The order of the low levels of NeF¹⁷⁺ at R = 0.4 bohr

Two electrons move in the continuum around fixed nuclei: Ne and F are a distance R apart, where R = 0.4. In atomic units Ĥ = h₁ + h₂ + 1/r₁₂, with h = −∇²/2 − 10/r_Ne − 9/r_F. Energies omit the nuclear repulsion, 90/0.4 = 225. The point group is C∞v, of whose rotations about the z axis only multiples of 45° are used to sort the states. Levels are numbered 1¹Σ⁺, 2¹Σ⁺, … in each sector. How much of their order can be proved?

Bounds are rounded outwards (lower ones down, upper ones up). Gaps come from the printed numbers.

The states of h below −9.2 are counted by the eigenvalues above 1 of its Birman–Schwinger kernel. Expanding that in 1300 Sturmians, with a bound on the rest, shows that eigenvalue number 30 is at most 0.961, so there are only 29: 9×σ + 6×π + 3×δ + φ. Gaussian orbitals |i⟩ approximate those, and 3×σ + 2×π more allow for correlation. Bounds on their residuals prove h ≥ Σ eᵢ|i⟩⟨i| − 9.2(1 − P), where P projects on all 36. These are the main ones used below, with their radius about the centre of charge, their mean inverse distance from each kind of centre (which shows where they sit) and their e:

orbital | √⟨r²⟩ | ⟨1/r_Ne⟩ | ⟨1/r_F⟩ | e
1σ | 0.236 | 8.35 | 3.92 | −74.752
2σ | 0.275 | 4.54 | 7.96 | −62.098
1π | 0.409 | 2.88 | 2.71 | −32.300
3σ | 0.577 | 2.55 | 2.06 | −26.652
4σ | 0.44 | 3.15 | 3.19 | −25.290
5σ | 0.67 | 2.02 | 2.34 | −22.204

Without repulsion a configuration has its bare energy, the sum of its e. A state with an electron outside P is only known to lie above −74.752 − 9.2 = −83.952, a ceiling on every bound from these orbitals. Bazley's projection restores part of the repulsion: by Cauchy–Schwarz, 1/r₁₂ is at least the operator that is (Q r₁₂ Q)⁻¹ on a set Q of configurations and 0 elsewhere, so that replacement lowers every level. Here Q holds all 1296 products, and the true Ĥ in the same space gives upper bounds (20 s). Each gap is relative to the level's distance below the one-electron ion at −74.738.

level | leading configuration (uncertified) | its bare energy | lower | upper | gap
1¹Σ⁺ | (1σ)² 98% | −74.752 − 74.752 = −149.504 | −145.003 | −144.600 | 0.58%
1³Σ⁺ | 1σ 2σ over 99% | −74.752 − 62.098 = −136.850 | −134.318 | −134.246 | 0.12%
2¹Σ⁺ | 1σ 2σ 98% | −74.752 − 62.098 = −136.850 | −132.294 | −131.727 | 0.99%
3¹Σ⁺ | (2σ)² 99% | −62.098 − 62.098 = −124.196 | −119.896 | −119.336 | 1.3%
1³Π | 1σ 1π over 99% | −74.752 − 32.300 = −107.052 | −104.581 | −104.500 | 0.27%
1¹Π | 1σ 1π over 99% | −74.752 − 32.300 = −107.052 | −104.242 | −104.042 | 0.68%
2³Σ⁺ | 1σ 3σ over 99% | −74.752 − 26.652 = −101.404 | −99.417 | −99.367 | 0.20%
4¹Σ⁺ | 1σ 3σ 98% | −74.752 − 26.652 = −101.404 | −99.180 | −99.041 | 0.57%
3³Σ⁺ | 1σ 4σ 99% | −74.752 − 25.290 = −100.042 | −97.648 | −97.481 | 0.73%
5¹Σ⁺ | 1σ 4σ 98% | −74.752 − 25.290 = −100.042 | −97.368 | −96.955 | 1.9%
4³Σ⁺ | 1σ 5σ 99% | −74.752 − 22.204 = −96.956 | −95.250 | −95.196 | 0.26%

The same calculation puts every other level at −95.128 or above, so exactly 5·1 + 1·2 + 4·3 + 1·6 = 25 states lie lower, counting each level's spin and spatial degeneracy. The proved order is 1¹Σ⁺ < 1³Σ⁺ < 2¹Σ⁺ < 3¹Σ⁺ < 1³Π < 1¹Π < 2³Σ⁺ < 4¹Σ⁺ < 3³Σ⁺ < 5¹Σ⁺ < 4³Σ⁺.

Separate Temple–Lehmann bounds with correlated Gaussians narrow 1¹Σ⁺ to [−144.611660, −144.611217], 1³Σ⁺ to [−134.249288, −134.249177] and 1³Π to [−104.50902, −104.50539].

Where one configuration makes up at least half of both a triplet and a singlet of the same symmetry, the best of these enclosures test Hund's rule. The means are those of the pure configuration in each spin:

configuration | levels | ⟨r₁₂⟩ | ⟨1/r₁₂⟩ | singlet − triplet | lower level
1σ 2σ | 1³Σ⁺, 2¹Σ⁺ | 0.430, 0.283 | 2.58, 5.11 | [1.955177, 2.522288] | triplet
1σ 1π | 1³Π, 1¹Π | 0.456, 0.416 | 2.57, 3.08 | [0.26339, 0.46702] | triplet
1σ 3σ | 2³Σ⁺, 4¹Σ⁺ | 0.570, 0.559 | 2.06, 2.44 | [0.187, 0.376] | triplet
1σ 4σ | 3³Σ⁺, 5¹Σ⁺ | 0.468, 0.453 | 2.58, 3.13 | [0.113, 0.693] | triplet